Lowest level of a polyomino of 19 squares with attractive walls

· A B · · · ·
· C D E F G H
· I J K L M ·
N O P Q · · ·
· R S · · · ·

In the union of these 19 unit squares, a particle has the energy ∫|∇ψ|² + ∮αψ², so that ∂ψ/∂n + αψ = 0 on the boundary. Here α = −2 on every wall. Bound the lowest eigenvalue λ, in the continuum. Then bound the probabilities of some well-occupied squares.

Bounds, including those on probabilities, are rounded outwards (lower ones down, upper ones up). Gaps and the probabilities' ranges come from the printed bounds.

A constant ψ gives λ ≤ (−2×24)/19 = −48/19. Along a straight run of squares, the energy per unit probability is at least the lowest level of an interval with the same length and end coefficients.

direction | runs | length | α at the ends | level ≥
along x | AB, RS | 2 | −2, −2 | −4.266
along x | CDEFGH | 6 | −2, −2 | −4.001
along x | IJKLM | 5 | −2, −2 | −4.001
along x | NOPQ | 4 | −2, −2 | −4.006
along y | ACIOR, BDJPS | 5 | −2, −2 | −4.001
along y | EKQ | 3 | −2, −2 | −4.039
along y | FL, GM | 2 | −2, −2 | −4.266
along y | H, N | 1 | −2, −2 | −5.757

No square's two runs are cheaper than N's, so slicing gives λ ≥ −9.763.

From above, try a piecewise bilinear ψ with these corner values:

 ·  0  0  0  ·  ·  ·  ·
 ·  0  0  0  0  0  2 16
 ·  0  0  0  0  0  1 16
 0  0  0  0  0  0  1  ·
 0  0  0  0  0  ·  ·  ·
 ·  0  0  0  ·  ·  ·  ·

Summed over A to S, ∫|∇ψ|² = (0 + 0 + 0 + 0 + 0 + 0 + 16 + 1264 + 0 + 0 + 0 + 0 + 6 + 0 + 0 + 0 + 0 + 0 + 0)/6 = 643/3 and ∫ψ² = (0 + 0 + 0 + 0 + 0 + 0 + 28 + 3388 + 0 + 0 + 0 + 0 + 12 + 0 + 0 + 0 + 0 + 0 + 0)/36 = 857/9. The integral of ψ² is 447 where α = −2. So λ ≤ −6117/857 ≤ −7.137.

Hersch's method gives each shared edge its own number p, and adds p∫ψ² over that edge to the energy on one side and −p∫ψ² on the other, which changes nothing in total. Each square then separates into intervals with these Robin coefficients at their ends (α at walls), and λ is at least the lowest square's level. The table gives each interval's two coefficients and its ground state, with rounded constants and coordinates measured within the square, and adds up the exact levels, each rounded down.

square | x ends: ground state | y ends: ground state | level ≥
A | (−2, −1.9): cosh(2.36(1−x) − 1.1) | (0.6, −2): cosh(2.04y + 0.30) | −5.570 − 4.151 = −9.721
B | (1.9, −2): cosh(2.00x + 1.8) | (−1.9, −2): cosh(2.36y − 1.1) | −4.008 − 5.570 = −9.578
C | (−2, −2.9): cosh(2.98x − 0.81) | (−0.1, −0.6): cosh(0.907y − 0.11) | −8.867 − 0.823 = −9.690
D | (2.9, −3.5): cosh(3.50x + 1.2) | (2.5, 1.9): cos(1.77y − 0.95) | −12.255 + 3.145 = −9.110
E | (3.5, −2.3): sinh(2.29x + 0.78) | (0.8, −2): cosh(2.03y + 0.42) | −5.245 − 4.122 = −9.367
F | (2.3, −2.3): exp(2.3x) | (1.6, −2): cosh(2.01y + 1.1) | −5.290 − 4.033 = −9.323
G | (2.3, −2.3): exp(2.3x) | (1.9, −2): cosh(2.00y + 1.8) | −5.290 − 4.008 = −9.298
H | (2.3, −2): sinh(1.99x + 1.3) | (−2, −2): cosh(2.40y − 1.2) | −3.980 − 5.757 = −9.737
I | (−2, −3.2): cosh(3.24x − 0.72) | (1.6, 0.1): cos(1.07y − 0.98) | −10.508 + 1.151 = −9.357
J | (3.2, −1.8): sinh(1.77x + 0.62) | (−0.3, −2.5): cosh(2.54y − 0.12) | −3.134 − 6.451 = −9.585
K | (1.8, −3): cosh(3.00x + 0.69) | (2, −0.8): sinh(0.536y + 0.27) | −9.023 − 0.288 = −9.311
L | (3, −2.1): sinh(2.09x + 0.86) | (−2, −1.6): cosh(2.27(1−y) − 0.88) | −4.362 − 5.136 = −9.498
M | (2.1, −2): sinh(2.00x + 1.8) | (−2, −1.9): cosh(2.36(1−y) − 1.1) | −3.993 − 5.570 = −9.563
N | (−2, 2.3): sinh(1.99(1−x) + 1.3) | (−2, −2): cosh(2.40y − 1.2) | −3.980 − 5.757 = −9.737
O | (−2.3, −2): cosh(2.55(1−x) − 1.1) | (0.2, −1.6): cosh(1.69y + 0.12) | −6.488 − 2.852 = −9.340
P | (2, −3.3): cosh(3.30x + 0.70) | (1.9, 0.3): sin(1.23y + 0.58) | −10.905 + 1.521 = −9.384
Q | (3.3, −2): sinh(1.98x + 0.69) | (−2, −2): cosh(2.40y − 1.2) | −3.925 − 5.757 = −9.682
R | (−2, −1.8): cosh(2.32(1−x) − 1.0) | (−2, −0.2): cosh(2.08(1−y) − 0.097) | −5.406 − 4.317 = −9.723
S | (1.8, −2): cosh(2.00x + 1.5) | (−2, −1.9): cosh(2.36(1−y) − 1.1) | −4.016 − 5.570 = −9.586

Hence λ ≥ −9.737, set by H and N. Subdividing tightens this. Each row below uses the optimal p on its grid for the lower bound, and Rayleigh–Ritz with piecewise biquadratic functions for the upper one. Graded parts grow as 1:3:5:… from both ends.

parts per side | numbers p | functions | lower | upper | gap/(−upper) | time
1 | 26 | 101 | −9.730 | −9.621 | 1.1% | 9 ms
2 equal | 128 | 353 | −9.713 | −9.690 | 0.24% | 20 ms
4 graded | 560 | 1313 | −9.7058 | −9.7010 | 0.049% | 60 ms
8 graded | 2336 | 5057 | −9.70389 | −9.70297 | 0.0095% | 0.2 s
16 graded | 9536 | 19841 | −9.70336 | −9.70313 | 0.0024% | 1.1 s

Add a potential ±v where the ground state has probability P. As a trial state it gives λ(±v) ≤ λ ± vP, so with λ ≤ −9.70313, Hersch's lower bounds on λ(+v) and λ(−v) confine P.

place | v | λ(+v) ≥ | λ(−v) ≥ | proved range of P | best trial state
H | 0.5 | −9.65358 | −10.19731 | 9.9% to 98.9% | 98.7%